Heat-bath dynamics of sequences of 4 letters with forbidden neighbours

Each site of an infinite chain holds one of a, b, c, d. There may be no string bd, cc, db or dc. All allowed configurations have equal weight. At rate 1 each site is redrawn given all the others. Bound the generator's gap Δ in equilibrium.

All bounds are rounded outwards (lower ones down, upper ones up). The percentage width comes from the printed bounds, as does the percentage after “at least”, which is rounded down.

Minus the generator is H = Σhᵢ, with projectors hᵢ = 1 − (conditional average over site i). In each context, with a dot for that site, the odds of a:b:c:d are
1:1:1:1 in a·a
1:1:1:0 in a·b b·a b·b
1:1:0:0 in a·c b·c c·b c·c
1:0:1:1 in a·d
1:0:1:0 in b·d
1:1:0:1 in c·a
1:0:0:1 in c·d d·a d·d
Elsewhere its value is forced.
The moves connect all fillings of 2 or more sites, so only constants are invariant.

Path coupling gives Δ ≥ κ if a one-site difference between two copies always heals faster, by κ, than it spreads. The same update rule extends to forbidden configurations, so the copies may pass through those. The difference heals at rate 1, and spreads at the total variation by which it shifts a neighbour's law. When the site beyond is a, b, c, d, that is:
difference | left | right | worst total
a/b | 1/4, 0, 1/3, 1/2 | 1/4, 0, 0, 1/3 | 5/6
a/c | 1/2, 1/3, 1/3, 1/2 | 1/4, 1/3, 0, 1/3 | 5/6
a/d | 1/4, 1/3, 1/3, 0 | 1/2, 2/3, 1/2, 1/3 | 1
b/c | 1/3, 1/3, 0, 0 | 1/3, 1/3, 0, 1/2 | 5/6
b/d | 1/3, 1/3, 1/2, 1/2 | 2/3, 2/3, 1/2, 1/2 | 7/6
c/d | 2/3, 1/2, 1/2, 1/2 | 1/3, 1/2, 1/2, 0 | 7/6
So κ = 1 − 7/6 = −1/6, which fails.

On 2 free sites (in parentheses) between fixed ones, the slowest blocks of H are
a(12 fillings, from aa)a: characteristic polynomial x(2x − 1)(2x − 3)(x − 2)⁵(36x² − 69x + 32)(36x² − 75x + 38), eigenvalues 0, 1/2, (23 − √17)/24, (25 − √17)/24, (23 + √17)/24, …
a(aa,ac,ad,ba,bc,ca,cd,da,dd)d (and 1 more with this spectrum): [[17,−4,−4,−3,0,−3,0,−3,0], [−4,14,−4,0,−6,0,0,0,0], [−4,−4,16,0,0,0,−4,0,−4], [−3,0,0,15,−6,−3,0,−3,0], [0,−6,0,−6,12,0,0,0,0], [−3,0,0,−3,0,15,−6,−3,0], [0,0,−4,0,0,−6,14,0,−4], [−3,0,0,−3,0,−3,0,15,−6], [0,0,−4,0,0,0,−4,−6,14]]/12, characteristic polynomial x(x − 1)(x − 2)³(144x⁴ − 576x³ + 818x² − 484x + 99), eigenvalues 0, 0.456, 0.847, 1, 1.15, …
d(aa,ab,ac,da)b: [[7,−2,−2,−3], [−2,4,−2,0], [−2,−2,4,0], [−3,0,0,3]]/6, characteristic polynomial x(x − 1)(3x² − 6x + 2), eigenvalues 0, (3 − √3)/3, 1, (3 + √3)/3

A short certificate, checked exactly, is M = 0.47{h₁,h₂} + 0.53{h₂,h₃} + {h₁,h₃} + ΣᵢΣ_P aᵢ(P) Pᵢ ≥ 0, where h = ΣP, with one projector P for each context:
context | a₁, a₂, a₃ | 1 − Σa
a·a | 0.21, 0.27, 0.26 | 0.26
a·b | 0.14, 0.38, 0.22 | 0.26
a·c | 0, 0.46, 0.28 | 0.26
a·d | 0.05, 0.37, 0.32 | 0.26
b·a | 0.1, 0.5, 0.14 | 0.26
b·b | 0.15, 0.45, 0.14 | 0.26
b·c | 0.1, 0.35, 0.29 | 0.26
b·d | 0, 0.4, 0.34 | 0.26
c·a | 0.25, 0.33, 0.16 | 0.26
c·b | 0.05, 0.4, 0.29 | 0.26
c·c | 0.05, 0.55, 0.14 | 0.26
c·d | 0.05, 0.65, 0.04 | 0.26
d·a | 0.28, 0.5, −0.04 | 0.26
d·d | 0.15, 0.65, −0.06 | 0.26
The anticommutators have total weight 1 at each distance up to 2, as in H², and farther terms commute and have products ≥ 0. So the translates of M add up to at most H² − 0.26H, and Δ ≥ 0.26.

The transfer matrix on a, b, c, d is [[1,1,1,1], [1,1,1,0], [1,1,0,1], [1,0,0,1]]. From (x − 1)(x³ − 2x² − 3x − 1) = 0 its top eigenvalue is 3.080, with left vector (1, 0.7549, 0.5698, 0.7549) and right (1, 0.8439, 0.7549, 0.4809). Unrounded, these give P(aa) = 0.13362, P(ab) = 0.11276, P(ac) = 0.10087, P(ad) = 0.06425, P(ba) = 0.10087, P(bb) = 0.08512, P(bc) = 0.07614, P(ca) = 0.07614, P(cb) = 0.06425, P(cd) = 0.03661, P(da) = 0.10087, P(dd) = 0.04850.

Upper bounds. A test function Σₓe^(ikx)uₓ gives Δ ≤ f/S, its Dirichlet form over its variance, per site. Below, [w] is 1 where the string w occurs and 0 elsewhere. For u = [b] − [d] at k = 0, f sums probability × rate × |change|² over one direction of each move that contributes: (b→a)c 0.0761 × 1/2 × 1; (c→b)b 0.0643 × 1/3 × 1; a(b→a)a 0.0434 × 1/4 × 1; a(b→a)b 0.0366 × 1/3 × 1; a(c→b)a 0.0434 × 1/4 × 1; a(d→a)a 0.0434 × 1/4 × 1; a(d→a)d 0.0209 × 1/3 × 1; a(d→b)a 0.0434 × 1/4 × 4; a(d→c)a 0.0434 × 1/4 × 1; a(d→c)d 0.0209 × 1/3 × 1; b(b→a)a 0.0328 × 1/3 × 1; b(b→a)b 0.0276 × 1/3 × 1; b(c→b)a 0.0328 × 1/3 × 1; c(b→a)a 0.0247 × 1/3 × 1; c(b→a)b 0.0209 × 1/2 × 1; c(d→a)a 0.0247 × 1/3 × 1; c(d→a)d 0.0119 × 1/2 × 1; c(d→b)a 0.0247 × 1/3 × 4; d(d→a) 0.0485 × 1/2 × 1. S is the Fourier sum of the covariances at all distances, and both come from unrounded values. The best few distinct bounds from each length of string, with k the best multiple of π/2 or π/3 for each u:
u | mean | covariance at distance 0, 1, … | k | S | f | Δ ≤
[c] | 0.177 | 0.146, −0.0313, 0.00600 | π | 0.2227 | 0.1190 | 0.535
[d] | 0.149 | 0.127, 0.0262, 0.00919 | 0 | 0.207 | 0.0931 | 0.450
[a] − [c] | 0.234 | 0.534, −0.0984, 0.0162 | π | 0.76786 | 0.44920 | 0.586
[b] − [d] | 0.113 | 0.399, 0.121, 0.0426 | 0 | 0.7646 | 0.2935 | 0.384
[da] | 0.101 | 0.0907, −0.0102, 0.000461 | 0 | 0.0715 | 0.0569 | 0.796
[dd] | 0.0485 | 0.0462, 0.0134, 0.00276 | 0 | 0.08139 | 0.06773 | 0.833
Optimizing u on 2, 3, 4, 5 sites (8, 25, 77, 237 parameters, 0.4 s) gives Δ ≤ 0.348, 0.3375, 0.3372, 0.3371 at k = 0.

Lower bounds. Let εₘ be the least nonzero level of m consecutive terms with the worst fixed boundary. Terms more than 1 apart commute, so their products are ≥ 0, and ‖h‖ ≤ 1. Squaring the block and adding its translates, as Knabe did, then gives Δ ≥ (mεₘ − 1)/(m − 1). Gosset and Mozgunov's weights j(m + 1 − j) on the terms give (35/32)(ε₅ − 1/7) at m = 5. More flexibly, a semidefinite program makes Σᵢⱼhᵢhⱼ/(m − |i − j|) − γΣhᵢ/m + Y⊗1 − 1⊗Y ≥ 0 on the block, where Y acts on the excited states of m − 1 terms, within each class of strings that they connect. Over all translates Y cancels and only distant products are missing, so H² ≥ γH and Δ ≥ γ.
m | largest matrix | εₘ ≥ | that boundary | Knabe | Gosset–Mozgunov | unknowns in Y | γ | seconds
2 | 12 | 0.4226 | d…b | none | none | 29 | 0.178 | 0.1
3 | 37 | 0.4201 | c…a | 0.130 | 0.166 | 390 | 0.326 | 0.3
4 | 114 | 0.3902 | c…a | 0.186 | 0.226 | 4064 | 0.3357 | 21
5 | 351 | 0.3767 | c…a | 0.220 | 0.255 | – | not run | 0.5

What mattered at m = 3. Each version of that inequality is limited by a worst block state (uncertified), whose products at distance 0, 1, … add up to about the best γ, in units of its energy. With Y = 0 it has 29, 51, 20% of its energy on successive terms, whereas Y forces equal shares.
version | % of its energy in the leading contexts | products by distance | γ
Y = 0 | a·a: 30, c·a: 26, a·d: 9, d·a: 6, the rest: 29 | 1.000, −0.873, 0.022 | 0.148
no products beyond distance 1 | a·a: 38, c·a: 14, d·a: 10, a·c: 8, the rest: 30 | 1.000, −0.783 | 0.217
full | a·a: 35, c·a: 16, a·d: 10, d·a: 9, the rest: 30 | 1.000, −0.702, 0.028 | 0.326

So 0.3357 ≤ Δ ≤ 0.3371, a width of 0.42% of the upper bound. The level ε₅ exceeds Δ by at least 11%.